Weighted Anderson clusters for a spin-½ Heisenberg branched chain with five sites and three pendant spins per cell

Each cell n ∈ ℤ has spins aₙ, bₙ, cₙ, dₙ and fₙ of length ½ (ħ = 1), and

H = Σₙ [aₙ·bₙ + aₙ·dₙ + dₙ·aₙ₊₁ + cₙ·dₙ + dₙ·fₙ].

Bound the ground-state energy per cell, e, by sharing each coupling among its copies in a finite cluster, equally and then optimally.

Gaps and percentage ranges come from the printed, rounded bounds, and the ranges are rounded outwards (lower ends down, upper ends up).

If the translates of K add up to H, then e is at least K's lowest level. All bounds are verified and rounded outwards. On the consecutive sites a₁, b₁, c₁, d₁, f₁, a₂ (written a₁…a₂), equal shares give

K = a₁·b₁ + a₁·d₁ + d₁·a₂ + c₁·d₁ + d₁·f₁.

The sectors of K begin at −1.616 for total spin 0 (5 multiplets), −2.097 for 1 (9), −1.293 for 2 (5) and 1.25 for 3 (1). The lowest is a root of 64λ³ + 144λ² − 20λ − 85. So e ≥ −2.097.

On d₁…a₃, equal shares give

K = a₂·b₂ + a₂·d₂ + (1/2) (d₁·a₂ + d₂·a₃ + d₁·f₁ + d₂·f₂) + c₂·d₂.

The sectors of K begin at −2.025 for total spin 0 (14 multiplets), −2.1632 for 1 (28), −1.691 for 2 (20), −0.853 for 3 (7) and 1.25 for 4 (1). So e ≥ −2.164.

The lowest multiplet has ⟨d₁·a₂⟩ = −0.15 and ⟨d₂·a₃⟩ = −0.27; ⟨d₁·f₁⟩ = −0.72 and ⟨d₂·f₂⟩ = −0.27. To first order, moving part of a positive coupling to a copy with a higher mean raises the level, though the joint optimum need not follow this for every copy. Optimizing and rounding gives

K = a₂·b₂ + a₂·d₂ + 0.45 d₁·a₂ + 0.55 d₂·a₃ + c₂·d₂ + 0.05 d₁·f₁ + 0.95 d₂·f₂.

The sectors of K begin at −2.005 for total spin 0, −2.028 for 1, −1.931 for 2, −1.066 for 3 and 1.25 for 4. So e ≥ −2.028.

Matrix-product states of bond dimension χ give e ≤ −1.910 (χ = 2), −1.960 (χ = 4) and −1.965 (χ = 8 to 48). For 13 of the 35 clusters tried, picked by their results, the table has the lower bound with equal shares, that level's total spin, and the bound with optimized shares. A gap is the distance to −1.965 as a fraction of |e| ≈ 1.965.

cluster | spins | states | equal shares | total spin | gap | optimized | gap | time
a₁…a₂ | 6 | 64 | −2.097 | 1 | 6.7% | −2.097 | 6.7% | 0.01 s
a₁…b₂ | 7 | 128 | −2.037 | ½ | 3.7% | −2.037 | 3.7% | 0.02 s
a₁…c₂ | 8 | 256 | −2.037 | degenerate | 3.7% | −2.037 | 3.7% | 0.01 s
b₁…d₂ | 8 | 256 | −2.202 | degenerate | 12% | −2.127 | 8.2% | 0.04 s
c₁…f₂ | 8 | 256 | −2.047 | 1 | 4.2% | −2.047 | 4.2% | 0.02 s
d₁…a₃ | 8 | 256 | −2.164 | 1 | 10% | −2.028 | 3.2% | 0.05 s
f₁…b₃ | 8 | 256 | −2.037 | degenerate | 3.7% | −2.037 | 3.7% | 0.01 s
c₁…a₃ | 9 | 512 | −2.053 | 3/2 | 4.5% | −2.009 | 2.2% | 0.06 s
a₁…f₂ | 10 | 1024 | −2.069 | 1 | 5.3% | −1.999 | 1.7% | 0.1 s
a₁…a₃ | 11 | 2048 | −2.034 | 3/2 | 3.5% | −1.992 | 1.4% | 0.2 s
a₁…b₃ | 12 | 4096 | −2.007 | 1 | 2.1% | −1.986 | 1.1% | 0.1 s
a₁…c₃ | 13 | 8192 | −2.007 | degenerate | 2.1% | −1.986 | 1.1% | 0.3 s
c₁…a₄ | 14 | 16384 | −2.020 | 2 | 2.8% | −1.984 | 0.97% | 2 s

So −1.984 ≤ e ≤ −1.965. The lower bound comes from the row c₁…a₄, whose shares are listed below. Optimized, a₁…f₂ already beats the −2.007 of twelve spins with equal shares. The cluster b₁…d₂, which cuts a₁·b₁, a₁·d₁ on the left and d₂·a₃, d₂·f₂ on the right, leaves an optimized gap of 0.162, which is 2.6 times the 0.063 of d₁…a₃, which cuts a₁·d₁, c₁·d₁ on the left and a₃·b₃, a₃·d₃ on the right.

On c₁…a₄, the rounded shares below, listed from left to right, prove e ≥ −1.984. At the optimum, some state of the lowest level gives all copies of a term one mean. The means are uncertified.

term | copies' means at equal shares | new shares | common mean at the optimum | trial state
aₙ·bₙ | −0.63, −0.64 | 0.42, 0.58 | −0.623 | −0.632
aₙ·dₙ | −0.27, −0.26 | 0.6, 0.4 | −0.235 | −0.218
dₙ·aₙ₊₁ | −0.18, −0.17, −0.39 | 0.21, 0.7, 0.09 | −0.233 | −0.218
cₙ·dₙ | −0.48, −0.44, −0.39 | 0.07, 0.72, 0.21 | −0.446 | −0.449
dₙ·fₙ | −0.48, −0.44, −0.39 | 0.07, 0.72, 0.21 | −0.446 | −0.449

The classical energy is −1.25, so fluctuations deepen it by 57.2 to 58.8%. Linear spin-wave theory gives −1.8485, above [−1.984, −1.965].

With coupling J on dₙ·fₙ, the cluster d₁…a₃ has these rounded best shares. The upper bounds use χ ≤ 16.

J | equal-share bound | shares of dₙ·aₙ₊₁ | dₙ·fₙ | e ≥ | e ≤
0.25 | −1.831 | 0.5, 0.5 | 0, 0.25 | −1.795 | −1.735
0.5 | −1.933 | 0.5, 0.5 | 0, 0.5 | −1.854 | −1.784
1.5 | −2.425 | 0.4, 0.6 | 0.1, 1.4 | −2.275 | −2.221
2 | −2.711 | 0.4, 0.6 | 0.1, 1.9 | −2.565 | −2.521